Freezing one spin at a time: a lower bound for a nine-site piece of the triangular lattice in the attractive Hubbard model

The sites, with one orbital each, lie on a triangular grid:

       1
 2   3   4   5
   6       7
     8   9

The 12 nearest-neighbour bonds are 2–3–4–5, 8–9, 1–3, 1–4, 2–6, 3–6, 4–7, 5–7, 6–8 and 7–9. The Hamiltonian is H = −t Σ hᵢⱼ + U Σ nᵢ↑nᵢ↓, where hᵢⱼ = Σσ (c†ᵢσ cⱼσ + h.c.) hops along a bond. Here t = 1 and U = −2, so energies are in units of t.

We bound E₀, the lowest energy of this finite lattice model with eight electrons, from below using only 9×9 matrices.

Bounds are rounded outwards (lower ones down, upper ones up), unless marked “about”. Gaps and percentages come from the printed numbers.

The one-electron levels are −2.912, −1.879, −1.414, −0.286, 0.347, 1.199, 1.414, 1.532 and 2, so eight free electrons close a shell below a gap of 0.633. Minimizing the one-body part and the interaction separately gives about −20.98. From above, the best determinant found gives −16.638 and a Lanczos vector of spin 0 over 15,876 determinants gives E₀ ≤ −17.196, a correlation energy of 0.558.

Every multiplet has a state with four electrons of each spin. Write H = H↑ + H↓, where H↑ has the up spins' one-body terms and half of the interaction. The down electrons don't move in H↑ (a Falicov–Kimball model), so its minimum is found by freezing them on four sites, lowering those by 1, and filling the lowest four levels. H↓ has the same minimum. There are 126 patterns, in 66 symmetry classes, and all were bounded in interval arithmetic in <0.01 s. These are the lowest eight and the highest two. A bond is cut if just one of its ends holds a frozen electron.

frozen on | equivalent patterns | bonds cut | moving electrons there | energy ≥
{1, 2, 7, 8} | 2 | 9 | 2.59 | −8.7727
{1, 6, 7, 8} | 2 | 8 | 2.53 | −8.7124
{1, 2, 5, 8} | 2 | 8 | 2.51 | −8.7076
{1, 5, 6, 8} | 2 | 7 | 2.46 | −8.6787
{1, 2, 4, 8} | 2 | 8 | 2.45 | −8.6744
{1, 3, 7, 8} | 2 | 9 | 2.49 | −8.6682
{2, 4, 7, 8} | 2 | 9 | 2.56 | −8.6629
{1, 2, 3, 8} | 2 | 6 | 2.37 | −8.6443
{3, 4, 6, 7} | 1 | 8 | 2.07 | −8.3373
{2, 3, 4, 6} | 2 | 5 | 2.09 | −8.3266

With {1, 2, 7, 8} frozen, the filled levels are −3.288, −2.367, −2 and −1.118, and the next is 0.000. No pattern cuts more than its nine bonds. Before rounding, the filled levels add up to the table's first energy, so E₀ ≥ 2×(−8.7727) = −17.5454. That closes 91% of the distance from −20.98 to the upper bound and leaves 63% of the correlation energy.

Nothing yet makes the frozen and the moving electrons share one density, as the two spins do at Sᶻ = 0 in any multiplet. Adding Σ wᵢ(nᵢ↑ − nᵢ↓) to H↑ and subtracting it from H↓ leaves H unchanged, and keeps the halves mirror images. A moving electron now pays wᵢ and a frozen one −wᵢ. The table gives mean densities per spin and site for the pattern above, each rounded on its own, and tuned values of w, with w₁ = 0.

equivalent sites | frozen | moving | trial state | w
1 | 1 | 0.67 | 0.62 | 0
2, 5 | 1/2 | 0.43 | 0.42 | 0.02
3, 4 | 0 | 0.31 | 0.37 | 0.14
6, 7 | 1/2 | 0.44 | 0.42 | 0.03
8, 9 | 1/2 | 0.48 | 0.48 | −0.1

lowest patterns now | bonds cut | filled levels' sum ≥ | Σw over the pattern | energy ≥
{1, 2, 7, 8} | 9 | −8.7413 | −0.05 | −8.6913
{2, 4, 7, 8} | 9 | −8.6001 | 0.09 | −8.6901
{1, 3, 7, 8} | 9 | −8.6191 | 0.07 | −8.6891
{1, 2, 4, 8} | 8 | −8.6266 | 0.06 | −8.6866
{3, 4, 5, 6} | 7 | −8.3549 | 0.33 | −8.6849
{1, 3, 5, 6} | 7 | −8.4913 | 0.19 | −8.6813

So E₀ ≥ 2×(−8.6913) = −17.3826, and the gap shrinks by 47%, to 33% of the correlation energy. For other U and electron numbers N the same steps give:

U | N | a lowest pattern at w = 0 | bonds cut | E₀ ≥ | with tuned w | E₀ ≤ (determinant)
−4 | 8 | {1, 2, 7, 8} | 9 | −23.197 | −22.971 | −21.121
0.5 | 8 | {3, 4, 5, 6} | 7 | −12.203 | −12.141 | −12.085
2 | 8 | {2, 3, 7, 8} | 9 | −10.287 | −10.193 | −9.414
4 | 8 | {2, 3, 7, 8} | 9 | −8.543 | −8.460 | −6.664
8 | 8 | {1, 2, 7, 8} | 9 | −6.641 | −6.529 | −4.257
16 | 8 | {1, 2, 7, 8} | 9 | −5.191 | −4.989 | −2.925
−2 | 2 | {3} | 4 | −6.441 | −6.280 | −6.165
−2 | 4 | {4, 6} | 7 | −11.240 | −11.046 | −10.725
−2 | 6 | {3, 7, 8} | 9 | −15.177 | −15.037 | −14.536
−2 | 10 | {1, 2, 5, 8, 9} | 8 | −19.107 | −18.707 | −18.123
−2 | 12 | {2, 5, 6, 7, 8, 9} | 4 | −19.201 | −18.989 | −18.370
−2 | 14 | {1, 2, 4, 5, 6, 8, 9} | 7 | −19.083 | −18.947 | −18.375